Is there a gap in a qutrit chain with the moves 01 ↔ 10 and 02 ↔ 11?

Each site of an infinite chain has the states |0⟩, |1⟩, |2⟩, and H = Σhᵢ, where hᵢ acts on 2 consecutive sites as P₁ + P₂ + (1/2)P₃, with orthogonal projectors on
P₁: 3|01⟩ − |10⟩
P₂: |02⟩ − |11⟩
P₃: the span of |21⟩, |22⟩
Bound Δ, the infimum of the positive spectrum over all finite defects and domain walls between zero-energy states.

All bounds are rounded outwards (lower ones down, upper ones up). The percentage width comes from the printed bounds, as does the percentage after “at least”, which is rounded down.

The moves conserve the count N(1) + 2N(2). Up to period 3, the repeating pattern on which no term acts is 0.

Upper bounds. H maps a finite defect in such patterns only to other shapes and positions of it, and any positive level among these is at least Δ (z is the Bloch phase per step, tried at ±1). A search of hundreds of defects for low levels gave these examples:
- …000 1 000… only hops, in steps of 1. On it 10H = 10 − 3z − 3z⁻¹. At z = 1 this is 2/5.
- …000 2 000… reaches more than 1000 shapes. Keeping 3, 10, 40, 200, 1000 of them, always adding the narrowest neighbour (widths up to 3, 10, 40, 200, 1000), and minimizing ⟨H²⟩/⟨H⟩, which ignores zero modes, gives Δ ≤ 0.286, 0.2523, 0.2523, 0.2523, 0.2523, the last at z = 1.

On 3 sites, h₁+h₂ splits the strings on which it acts into connected classes:
001 010 100: [[9,−3,0], [−3,10,−3], [0,−3,1]]/10, eigenvalues 0, 7/10, 13/10
002 011 020 101 110: [[5,−5,0,0,0], [−5,14,0,−3,0], [0,0,5,0,−5], [0,−3,0,10,−3], [0,0,−5,−3,6]]/10, characteristic polynomial x(400x⁴ − 1600x³ + 2164x² − 1128x + 173), eigenvalues 0, 0.259, 0.798, 1.20, 1.74
012 021 102 111: [[9,0,−3,0], [0,10,0,−5], [−3,0,6,−5], [0,−5,−5,10]]/10, characteristic polynomial 80x⁴ − 280x³ + 316x² − 124x + 9, eigenvalues 0.0927, 0.688, 1.07, 1.65
022 112 (and 1 more with this spectrum): [[2,−1], [−1,1]]/2, characteristic polynomial 4x² − 6x + 1, eigenvalues (3 − √5)/4, (3 + √5)/4
121 (and 3 more with this spectrum): 1/2
201 210: [[9,−3], [−3,6]]/10, characteristic polynomial 20x² − 30x + 9, eigenvalues (15 − 3√5)/20, (15 + 3√5)/20
221 (and 1 more with this spectrum): 1

A short certificate, checked exactly, is M = 0.13{h₁,h₂} + 0.35{h₂,h₃} + 0.52{h₃,h₄} + 0.3{h₁,h₃} + 0.7{h₂,h₄} + {h₁,h₄} + ΣᵢΣ_P aᵢ(P) g(P) Pᵢ ≥ 0, where h = Σg(P) P:
projector | g | a₁, a₂, a₃, a₄ | g − Σa
P₁ | 1 | 0.06, 0.25, 0.45, 0.09 | 0.15
P₂ | 1 | 0.05, 0.15, 0.27, 0.38 | 0.15
P₃ | 1/2 | 0.03, 0.22, 0.15, −0.05 | 0.15
The anticommutators have total weight 1 at each distance up to 3, as in H², and farther terms commute and have products ≥ 0. So the translates of M add up to at most H² − 0.15H, and Δ ≥ 0.15.

Lower bounds. Let εₘ be the least nonzero level of m consecutive terms with open ends. Terms more than 1 apart commute, so their products are ≥ 0, and ‖h‖ ≤ 1. Squaring the block and adding its translates, as Knabe did, then gives Δ ≥ (mεₘ − 1)/(m − 1), which no length below makes positive. More flexibly, a semidefinite program makes Σᵢⱼhᵢhⱼ/(m − |i − j|) − γΣhᵢ/m + Y⊗1 − 1⊗Y ≥ 0 on the block, where Y acts on the excited states of m − 1 terms, within each class of strings that they connect. Over all translates Y cancels and only distant products are missing, so H² ≥ γH and Δ ≥ γ.
m | largest matrix | εₘ ≥ | in the class of | unknowns in Y | γ | seconds
2 | 5 | 0.0927 | 012 | 4 | fails (≈ −0.48) | 0.02
3 | 12 | 0.0890 | 0012 | 38 | 0.205 | 0.09
4 | 30 | 0.0884 | 00012 | 242 | 0.241 | 0.3
5 | 76 | 0.0883 | 000012 | 1537 | 0.2495 | 2
6 | 196 | 0.0883 | 0000012 | – | not run | 0.2

What mattered at m = 5. Each version of that inequality is limited by a worst block state (uncertified), whose products at distance 0, 1, … add up to about the best γ, in units of its energy. With Y = 0 it has 36, 62, 2, <1, ≈0% of its energy on successive terms, whereas Y forces equal shares.
version | % of its energy in the leading parts of h | products by distance | γ
Y = 0 | P₂: 48, P₃: 48, P₁: 4 | 0.760, −0.846, 0.016, 0.001, ≈0 | none
no products beyond distance 1 | P₁: 64, P₂: 36 | 1.000, −0.884 | 0.115
full | P₁: 61, P₂: 39 | 1.000, −0.755, 0.003, 0.001, 0.001 | 0.2495

So 0.2495 ≤ Δ ≤ 0.2523, a width of 1.1% of the upper bound. The level ε₆ ≤ 0.0884, with 32, 66, 2, <1, ≈0, ≈0% of its energy on successive terms, lies at least 64% below Δ: the ends put it inside the bulk gap.